Bounds from closed walks for the Hubbard model on the tetragonal lattice at n = 1

Spin-½ electrons move on an infinite three-dimensional lattice. The bond vectors, in the lattice basis, are of two types:
  α (in the layers): (1,0,0), (0,1,0), with t = 1
  β (between layers): (0,0,1), with t = 0.7
Each site has six bonds.

  H = −Σ_bonds t T_ij + Σ_sites U d_i,

with T_ij = Σ_σ (c†_iσ c_jσ + h.c.), n_i = n_i↑ + n_i↓ and d_i = n_i↑ n_i↓. Here U = 2. There is n = 1 electron per site, and e is the ground-state energy per site. What do closed walks prove about e and ⟨d⟩?

Bounds are rounded outwards (lower ones down, upper ones up). Gaps come from the printed bounds.

The Langer–Mattis bound. The lattice is bipartite, so averaging over particle–hole conjugation makes every ⟨n_iσ⟩ = ½. Then b_iσ = (2n_i,−σ − 1)c_iσ has {b, b†} = 1 and ⟨{c, b†}⟩ = 0, so c and b obey Pauli's principle as two orbitals would. Since d = (c†b + b†c)/4 + n_σ/2, H is quadratic in them apart from U/4 per site, and a level ε of the hopping matrix gives the block [[ε, 0.25], [0.25, 0]] for each spin. Filling the negative levels gives
  e ≥ 0.5 − avg √(ε² + 0.25),
where avg is the mean over that matrix's spectrum. The Fermi sea in a staggered magnetic field ±Δ has ⟨d_i⟩ = ¼ − m_i², m_i being its staggered shift of ⟨n_i↑⟩. With |U|m² ≥ 2Δm − Δ²/|U|,
  e ≤ 0.5 + Δ²/2 − avg √(ε² + Δ²).

The band is ε = −2 cos k₁ − 2 cos k₂ − 1.4 cos k₃. Let w count the walks of j steps to each site, weighted by the product of their t. Then Σw², averaged over the start, is M_2j = avg ε^2j.
  From the origin, by j:
    1: 1 on (−1,0,0), (0,−1,0), (0,1,0), (1,0,0); 0.7 on (0,0,−1), (0,0,1). Σw² = 4.98.
    2: 4.98 on (0,0,0); 2 on (−1,−1,0), (−1,1,0), (1,−1,0), (1,1,0); 1.4 on (−1,0,−1), (−1,0,1), (0,−1,−1), (0,−1,1), (0,1,−1), (0,1,1), (1,0,−1), (1,0,1); 1 on (−2,0,0), (0,−2,0), (0,2,0), (2,0,0); 0.49 on (0,0,−2), (0,0,2). Σw² = 60.9606.
    3: 11.94 on 4 sites; 9.429 on (0,0,−1), (0,0,1); 4.2 on 8 sites; 3 on 8 sites; 2.1 on 8 sites; 1.47 on 8 sites; 1 on 4 sites; 0.343 on (0,0,−3), (0,0,3). Σw² ≈ 1018.0.
    4: 60.9606 on (0,0,0); 35.76 on 4 sites; 29.316 on 8 sites; 21.88 on 4 sites; 12.7204 on (0,0,−2), (0,0,2); 8.4 on 16 sites; 6 on 4 sites; 5.88 on 8 sites; 4 on 8 sites; 2.94 on 8 sites; 2.8 on 8 sites; 1.372 on 8 sites; 1 on 4 sites; 0.2401 on (0,0,−4), (0,0,4). Σw² ≈ 19774.
Carried on to j = 6, this gives M_2 = 4.98, M_4 = 60.9606, M_6 ≈ 1018.0, M_8 ≈ 19774, M_10 ≈ 419130 and M_12 ≈ 9398900. Numbers marked ≈ are rounded from exact fractions, which the later steps use.

In x = ε², the square root has negative even derivatives and positive odd ones. So Gauss's quadrature overestimates its mean, and Radau's, with an extra node at x = 0, underestimates it.
  One Gauss node, at M_2: e ≥ 0.5 − √(4.98 + 0.25) ≥ −1.7870.
  One Radau node, at M_4/M_2 ≈ 12.241 with weight M_2²/M_4 ≈ 0.40683, and Δ = 0.7: 0.5 + 0.245 − (0.59317) × 0.7 − (0.40683)√(12.241 + 0.49) gives e ≤ −1.1218.
More nodes are zeros of the orthogonal polynomials P_(j+1) = εP_j − a_j P_(j−1), with a_j = 4.98, 60267/8300, ≈7.5156, ≈7.1511, ≈7.3418, ≈7.2508. An equation with ≈ has rounded coefficients, and the nodes solve the exact one. Each sum is of weight × square root, and its bound is certified from unrounded values.
  Gauss, to M_6: x² − 19.757x + 37.428 ≈ 0 at 2.12244 and 17.63423; 0.81578 × 1.54027 + 0.18422 × 4.22898 ≈ 2.03558, so e ≥ −1.5356.
  Radau, to M_8, Δ = 0.53: x² − 26.908x + 124.96 ≈ 0 at 5.96775 and 20.94002; 0.41551 × 0.53000 + 0.48484 × 2.49973 + 0.09965 × 4.60662 ≈ 1.89124, so e ≤ −1.2507.
  Gauss, to M_10: x³ − 34.25x² + 270.01x − 274.79 ≈ 0 at 1.19148, 10.00349 and 23.05461; 0.65898 × 1.20062 + 0.28099 × 3.20211 + 0.06003 × 4.82748 ≈ 1.98074, so e ≥ −1.4808.
  Radau, to M_12, Δ = 0.45: x³ − 41.5x² + 465.12x − 1180.9 ≈ 0 at 3.588559, 13.455213 and 24.456638; 0.318826 × 0.450000 + 0.467770 × 1.947064 + 0.174319 × 3.695634 + 0.039085 × 4.965797 ≈ 1.892557, so e ≤ −1.2913.
Walks of 16 steps give −1.4613 ≤ e ≤ −1.3089, and of 24 steps give −1.4490 ≤ e ≤ −1.3226, and of 32 steps give −1.4457 ≤ e ≤ −1.3274, in 0.1 s. By Radau's rule the lower formula is at most −1.4430.

Anderson's bound instead spreads one cell of H − μN over equivalent terms of an operator h on the sites 011 101 110 111 121 211, numbered from 1, and takes its lowest level over all particle numbers. Sites are named by position, so 100 is the site at (1,0,0). The best weights, at μ = 1, round to
  h = −2(T_14 + T_24 + T_45 + T_46)/4 − 0.7 T_34 + 2 d_4 − n_4.
With 0, 1, 2, … electrons the lowest levels are about 0.00, −1.82, −2.992, −2.992, −2.992, −2.992, −2.992, −2.992, −2.992, −2.992, −2.992, −1.82, 0.00. The proved minimum gives e ≥ −2.9920 + 1 = −1.9920.
Below, U varies, and the best bounds' gap is relative to |upper bound|.
U | Langer–Mattis | cluster | upper bound | gap
0.5 | −1.7216 | −2.3196 | −1.6822 | 2.3%
1 | −1.6183 | −2.2041 | −1.5615 | 3.6%
2 | −1.4457 | −1.9920 | −1.3274 | 8.9%
4 | −1.1888 | −1.6382 | −0.9486 | 25%
8 | −0.8637 | −1.1508 | −0.5668 | 52%
The cluster is better in no row. At large U the two formulas tend to −9.96/|U| and −4.98/|U|.

Thus, at U = 2, −1.4457 ≤ e ≤ −1.3274. The lower bound comes from walks of 32 steps, by a separate certificate that is not shown. Since e is concave in U with slope ⟨d⟩, the chord to U = 8 gives ⟨d⟩ ≥ (−0.8637 + 1.3274)/6 ≥ 0.077, and that to U = 0 gives ⟨d⟩ ≤ (−1.3274 + 1.8391)/2 ≤ 0.256, no better than the obvious ¼. The bound −1.8391 at U = 0 is from the same Gauss rule. Uncertified, the 32-step lower bound's slope is 0.154, and a mean-field state with about the energy of the upper bound has 0.235.